The first gap of a non-separable three-dimensional optical lattice, without searching the zone

An atom in the infinite continuum has H = −(∂x² + ∂y² + 1.5∂z²) + V, of period 2π in each coordinate, with

V = −C₁ − 1.5 C₂ − 0.8 C₃ + 0.5 C₄ + 0.5 C₅ − 0.6 C₆
C₁ = cos x
C₂ = cos y
C₃ = cos z
C₄ = cos x cos z
C₅ = cos y cos z
C₆ = cos 2x cos y cos z

All quantities are dimensionless, and Eₙ(k) is the nth Bloch level. Bound Δ = min E₂(k) − max E₁(k).

Bounds are rounded outwards (lower ones down, upper ones up). Percentages and bounds on Δ come from the printed numbers.

First compare with separable potentials. For factors in [−1, 1], a product falls short of 1 by at most the sum of their shortfalls, and is at most the mean of their squares. Both bounds are exact at the origin:

−1 + cos x + cos z ≤ C₄ ≤ 1/2 + (1/4) cos 2x + (1/4) cos 2z
−1 + cos y + cos z ≤ C₅ ≤ 1/2 + (1/4) cos 2y + (1/4) cos 2z
−2 + cos 2x + cos y + cos z ≤ C₆ ≤ 1/2 + (1/6) cos 4x + (1/6) cos 2y + (1/6) cos 2z
V ≥ V₋ = −1.3 − 0.5 cos x − 0.1 cos 4x − cos y − 0.1 cos 2y + 0.2 cos z − 0.1 cos 2z
V ≤ V₊ = 1.7 − cos x − 0.475 cos 2x − 2.1 cos y + 0.125 cos 2y − 1.4 cos z + 0.25 cos 2z

Their bands are sums of one-dimensional bands, whose edges are periodic or antiperiodic levels. Leaving out the constants:

axis | V₋: band 1 starts above | V₋: band 2 starts above | V₊: band 1 ends below
x | −0.115 | 0.464 | −0.471
y | −0.398 | 0.619 | −1.099
z | −0.015 | 0.473 | −0.412

So E₁ ≤ 1.7 − 0.471 − 1.099 − 0.412 = −0.282 and, exciting along z, E₂ ≥ −1.3 − 0.115 − 0.398 + 0.473 = −1.34. These bounds overlap, so they don't decide whether there is a gap.

Next put walls at x, y, z = ±π. Every Bloch state is allowed by free (Neumann) walls, and every state within hard (Dirichlet) walls obeys any Bloch condition. So at all k, E₂ is at least the second free level N₂, and E₁ at most the first hard level D₁. The box's states separate by parity. Term by term V ≥ −(1×1 + 1.5×1 + 0.8×1 + 0.5×1 + 0.5×1 + 0.6×1) = −4.9, and subdividing the cell proves V ≥ v = −2.91.

The factor cosⁿ(x/2) vanishes on the walls, and has ⟨−∂x²⟩ = n²/(8n − 4) and ⟨cos hx⟩ = n!²/[(n − h)!(n + h)!]. The product with n = 2, 2 and 1 has kinetic energy 1/3 + 1/3 + 3/8, and ⟨C₁⟩ = 2/3, ⟨C₂⟩ = 2/3, ⟨C₃⟩ = 1/2, ⟨C₄⟩ = 1/3, ⟨C₅⟩ = 1/3 and ⟨C₆⟩ = 1/18. So D₁ ≤ −0.725.

N₂ is the least of the second all-even free level and the other parities' lowest ones.

In large bases of sines and cosines, Ritz's method and a Schur complement, with V ≥ −2.91 on the omitted functions, give:

walls | first function | its energy | lowest level | second level
free | 1 | 0 | [−1.114, −1.113] | [0.310, 0.311]
free | sin(z/2) | 0.775 | [−0.61463, −0.61462] | –
free | sin(y/2) | 1 | [0.150, 0.151] | –
free | sin(x/2) | 0.75 | [−0.221, −0.220] | –
free | sin(y/2) sin(z/2) | 1.9 | [0.831, 0.832] | –
free | sin(x/2) sin(z/2) | 1.65 | [0.418, 0.419] | –
free | sin(x/2) sin(y/2) | 1.75 | [0.952, 0.953] | –
free | sin(x/2) sin(y/2) sin(z/2) | 2.775 | [1.929, 1.930] | –
hard | cos(x/2) cos(y/2) cos(z/2) | −0.525 | [−0.77343, −0.77342] | –

So N₂ ≥ −0.61463, from the sin(z/2) level, D₁ ≤ −0.77342, and Δ ≥ 0.15879. Conversely, E₂ ≤ −0.61462 at k = (0, 0, 1/2) and E₁ ≥ −0.77343 at (1/2, 1/2, 1/2), so Δ ≤ 0.15881. Reflected in the walls, a box's states are Bloch states, and here the walls lose nothing within the precision. Smaller bases, with at least one function for each level, fall short of that upper bound on Δ as follows.

kinetic energy up to | free functions | N₂ ≥ | D₁ ≤ | Δ ≥ | relative shortfall | time
1 | 10 | −2.31 | −0.52 | −1.79 | 1227% | 92 ms
2.5 | 28 | −0.86 | −0.52 | −0.34 | 314% | 0.2 s
5 | 65 | −0.635 | −0.763 | 0.128 | 19% | 75 ms
10 | 158 | −0.61488 | −0.77272 | 0.15784 | 0.61% | 0.1 s
20 | 400 | −0.61463 | −0.77342 | 0.15879 | 0.013% | 0.3 s

Moving one pair of walls to 0 and 2π gives N₂ ≥ −1.076 and D₁ ≤ −0.005 for x; N₂ ≥ −1.099 and D₁ ≤ 0.39 for y; N₂ ≥ −0.84 and D₁ ≤ −0.581 for z. Each of these fails to separate the bands.